Effective mass along ∇x from the ground state's density, in a simple cubic lattice with space group P2₁3

In the infinite continuum, H = −∇² + (∇²√ρ)/√ρ has ground state √ρ, where

ρ = 1 − 0.5 C₁ + 0.6 C₂
C₁ = cos x cos y cos z
C₂ = cos 2x sin y cos z + cyclic

For small k along ∇x the lowest band is φ|k|². Bound φ = m/m*, which is also a mean-field condensate's superfluid fraction at this density. “+ cyclic” adds the two images, under x → y → z → x, of all the terms before it in its sum.

Bounds and percentage ranges are rounded outwards (lower limits down, upper ones up). Percentages come from the printed numbers.

For periodic u, the state √ρ exp(iκ(x + u)) has energy κ²J, where J = ⟨ρ|∇(x + u)|²⟩ is a mean over the cell. The best u is exact to order κ², so φ = min J. Subdividing the cell proves 0.11 ≤ ρ ≤ 1.89, so φ ≥ 0.11. By Cauchy–Schwarz, any conserved current also gives a lower bound. A uniform one gives φ ≥ 1/⟨1/ρ⟩ ≥ 0.76, and straight streamlines (Leggett) the mean of each line's harmonic mean, φ ≥ 0.78. At fixed x, ρ averages to 1, so no u(x) improves on φ ≤ 1.

Any u has a residual r = ∇·ρ∇(x + u), and correcting it would lower J by exactly ⟨r (−∇·ρ∇)⁻¹ r⟩. Replacing ρ there by its extremes puts the minimum between J − R/0.11 and J − R/1.89, where R = ⟨r (−∇²)⁻¹ r⟩. These 34 waves are needed, with −∇²f = tf:

wave | t | mean square
f₁ = sin x cos y cos z | 3 | 1/8
f₂ = sin 2x sin y cos z | 6 | 1/8
f₃ = sin x cos 2y sin z | 6 | 1/8
f₄ = cos x cos y cos 2z | 6 | 1/8
f₅ = cos z | 1 | 1/2
f₆ = sin 2x | 4 | 1/2
f₇ = cos 2x cos z | 5 | 1/4
f₈ = sin x sin 2y | 5 | 1/4
f₉ = cos 2y cos z | 5 | 1/4
f₁₀ = cos x sin 2y cos z | 6 | 1/8
f₁₁ = sin x sin y sin 2z | 6 | 1/8
f₁₂ = sin 2x cos 2y | 8 | 1/4
f₁₃ = sin 2x cos 2z | 8 | 1/4
f₁₄ = cos 2x cos 2y cos z | 9 | 1/8
f₁₅ = sin 2x cos y sin 2z | 9 | 1/8
f₁₆ = sin x sin 2y cos 2z | 9 | 1/8
f₁₇ = cos 3z | 9 | 1/2
f₁₈ = sin 2x cos 2y cos 2z | 12 | 1/8
f₁₉ = sin 3x sin 2y | 13 | 1/4
f₂₀ = cos 2x cos 3z | 13 | 1/4
f₂₁ = cos 2y cos 3z | 13 | 1/4
f₂₂ = cos 3x sin 2y cos z | 14 | 1/8
f₂₃ = sin 3x sin y sin 2z | 14 | 1/8
f₂₄ = sin x sin 3y sin 2z | 14 | 1/8
f₂₅ = cos x sin 2y cos 3z | 14 | 1/8
f₂₆ = sin 4x | 16 | 1/2
f₂₇ = sin 3x sin 2y cos 2z | 17 | 1/8
f₂₈ = sin 2x cos 3y sin 2z | 17 | 1/8
f₂₉ = cos 2x cos 2y cos 3z | 17 | 1/8
f₃₀ = sin 4x cos 2y | 20 | 1/4
f₃₁ = sin 4x cos 2z | 20 | 1/4
f₃₂ = sin 3x sin 3y sin 2z | 22 | 1/8
f₃₃ = cos 3x sin 2y cos 3z | 22 | 1/8
f₃₄ = sin 4x cos 2y cos 2z | 24 | 1/8

∇x·∇C₁ = −f₁ and ∇x·∇C₂ = −2 f₂ − f₃ + f₄. So u = 0 has r = 0.5 f₁ − 1.2 f₂ − 0.6 f₃ + 0.6 f₄ and R = 0.5²×(1/8)/3 + 1.2²×(1/8)/6 + 0.6²×(1/8)/6 + 0.6²×(1/8)/6 ≈ 0.05542, giving 0.496 ≤ φ ≤ 0.971, which gains nothing from below. Next vary u in f₁ and f₂.

−∇·(C₁∇f₁) = (1/4) f₆ + (1/2) f₁₂ + (1/2) f₁₃ + (3/4) f₁₈
−∇·(C₂∇f₁) = −(1/8) f₅ − (1/8) f₇ − (1/8) f₈ + (1/8) f₉ − (3/8) f₁₄ + (3/8) f₁₅ − (3/8) f₁₆ + (3/8) f₁₇ + (5/8) f₁₉ − (5/8) f₂₀ + (5/8) f₂₁ + (7/8) f₂₇ + (7/8) f₂₈ − (7/8) f₂₉
−∇·(C₁∇f₂) = (1/2) f₈ + (3/4) f₁₆ + f₁₉ + (5/4) f₂₇
−∇·(C₂∇f₂) = (3/8) f₁₀ − (3/8) f₁₁ − (7/8) f₂₂ − (7/8) f₂₃ + (7/8) f₂₄ + (7/8) f₂₅ + f₂₆ − (5/4) f₃₀ + (5/4) f₃₁ + (11/8) f₃₂ − (11/8) f₃₃ − (3/2) f₃₄

With coefficients c₁ and c₂, J = 1 − 0.125 c₁ + 0.3 c₂ + 0.375 c₁² + 0.75 c₂². Near its minimum, u = 0.17 f₁ − 0.2 f₂ has J ≈ 0.9596 and
r = −0.01 f₁ − 0.6 f₃ + 0.6 f₄ + 0.01275 f₅ + 0.02125 f₆ + 0.01275 f₇ − 0.03725 f₈ − 0.01275 f₉ + 0.045 f₁₀ − 0.045 f₁₁ + 0.0425 f₁₂ + 0.0425 f₁₃ + 0.03825 f₁₄ − 0.03825 f₁₅ − 0.03675 f₁₆ − 0.03825 f₁₇ + 0.06375 f₁₈ − 0.16375 f₁₉ + 0.06375 f₂₀ − 0.06375 f₂₁ − 0.105 f₂₂ − 0.105 f₂₃ + 0.105 f₂₄ + 0.105 f₂₅ + 0.12 f₂₆ − 0.21425 f₂₇ − 0.08925 f₂₈ + 0.08925 f₂₉ − 0.15 f₃₀ + 0.15 f₃₁ + 0.165 f₃₂ − 0.165 f₃₃ − 0.18 f₃₄.
Then R ≈ 0.0186 (its largest parts being 40% from f₃, 40% from f₄ and 2.8% from f₁₉), so 0.79 ≤ φ ≤ 0.95. The best u has the symmetry of ∇x·∇ρ, and all such waves up to a cutoff give:

symmetrized waves in u | J ≤ | φ ≥ | φ ≤ | width/(1 − φ) | time
20 with t ≤ 6 | 0.944 | 0.901 | 0.942 | 66% | 1 ms
45 with t ≤ 12 | 0.944 | 0.902 | 0.942 | 64% | 1 ms
109 with t ≤ 21 | 0.941 | 0.923 | 0.940 | 27% | 6 ms
255 with t ≤ 38 | 0.9380 | 0.9354 | 0.9379 | 4.0% | 10 ms
376 with t ≤ 50 | 0.93774 | 0.93668 | 0.93768 | 1.6% | 22 ms

So 1.0664 ≤ m*/m ≤ 1.0677. The table's percentages take 1 − φ as 0.06232. Second order in ρ − 1 gives 1 − 0.05542, which is provably too high, by 11% to 13% of 1 − φ.

Changing the modulation gives:

ρ | second order | certified φ
1 − 0.25 C₁ + 0.3 C₂ | 0.9861 | [0.9858, 0.9859]
1 + 0.6 C₂ | 0.9550 | [0.9508, 0.9512]
1 − 0.5 C₁ | 0.9896 | [0.9893, 0.9894]